Frustrating spins 1/2 and 3/2 on a square with coupled diagonals

Sites 1, 2 have spin s = 1/2; sites 3, 4 have spin s = 3/2. H = Σ J Sᵢ·Sⱼ over 6 bonds:
J = 2 on 1–4, 2–3
J = 1 on 1–3, 2–4
J = x on 1–2, 3–4
As x rises from 0, bound the first point x* at which the ground state's total spin changes.

Bounds are rounded outwards (lower ones down, upper ones up), and the intercepts and slopes of the states' lines are rounded up. Percentages come from the printed bounds.

Write H = A + xB. For x ≤ 0, Lieb–Mattis applies to the sublattices {1,2} and {3,4}, of spins 2×1/2 = 1 and 2×3/2 = 3, so S = 2. Let E be the lowest energy with S = 2, and F that of the other 4 sectors. Certified diagonalization (<0.1 s) gives, at x = 0:
S | multiplets | energy ≥ | slope ⟨B⟩ ≤
0 | 2 | −3.950 | −2.887
1 | 4 | −4.928 | −0.763
2 | 4 | −6.175 | 2.385
3 | 3 | −1.501 | 2.501
4 | 1 | 4.499 | 2.501

Split B into solvable pieces:
  S₁·S₂ ≥ −(1/2)×(1/2 + 1) = −0.75
  S₃·S₄ ≥ −(3/2)×(3/2 + 1) = −3.75
So B ≥ −0.75 − 3.75 = −4.5. By Weyl, F ≥ −4.928 − 4.5x while E's state at x = 0 gives E ≤ −6.174 + 2.385x, so x* ≥ 1.246/6.885 ≥ 0.180.

E and F are concave, so they lie above their chords and below their states' lines ⟨A⟩ + x⟨B⟩. The spin holds while one of E's lines is under F's chords, and has changed once one of F's lines is under E's chords. A coarse scan first finds the spin changed at x = 0.5, so start there.
x = 0.5: E ≥ −5.011 with line −6.132 + 2.245x, and F ≥ −5.43 (S = 0) with line −3.908 − 3.041x.
  −6.132 + 2.245x minus F's chord is −1.204 at 0 and 0.4205 at 0.5, so x* ≥ 0.5×1.204/1.6245 ≥ 0.370.
  S = 1's line from x = 0, −4.927 − 0.763x, minus E's chord is 1.248 at 0 and −0.2975 at 0.5, so x* ≤ 0.5×1.248/1.5455 ≤ 0.404.
x = 0.39: E ≥ −5.261 with line −6.153 + 2.292x, and F ≥ −5.256 (S = 1) with line −4.89 − 0.935x.
  [0, 0.39] is safe: at worst, at 0.39, −5.259 < −5.256.
  −6.153 + 2.292x minus F's chord is −0.00312 at 0.39 and 0.423 at 0.5, so x* ≥ 0.39 + 0.11×0.00312/0.42612 ≥ 0.3908.
  −4.89 − 0.935x minus E's chord is 0.00635 at 0.39 and −0.3465 at 0.5, so x* ≤ 0.39 + 0.11×0.00635/0.35285 ≤ 0.3920.
x = 0.3926: E ≥ −5.2541 with line −6.1533 + 2.2906x, and F ≥ −5.2579 (S = 1) with line −4.8897 − 0.9374x.
  −6.1533 + 2.2906x minus F's chord is −0.003966 at 0.39 and 0.00388956 at 0.3926, so x* ≥ 0.39 + 0.0026×0.003966/0.00785556 ≥ 0.3913.
  −4.8897 − 0.9374x minus E's chord is 0.005714 at 0.39 and −0.00362324 at 0.3926, so x* ≤ 0.39 + 0.0026×0.005714/0.00933724 ≤ 0.3916.

So 0.3913 ≤ x* ≤ 0.3916. The width is 0.077% of the lower end, and Weyl's bound reached 46% of that end. To first order in x, S = 1 would cross at (−4.928 + 6.175)/(2.385 + 0.763) ≈ 0.396. Classical spins start to cant near 0.438. Further diagonalization finds a ground state with S = 1 at x = 0.393; S = 0 at x = 0.5, 1, 1.5, 2, 3, 5 and 10.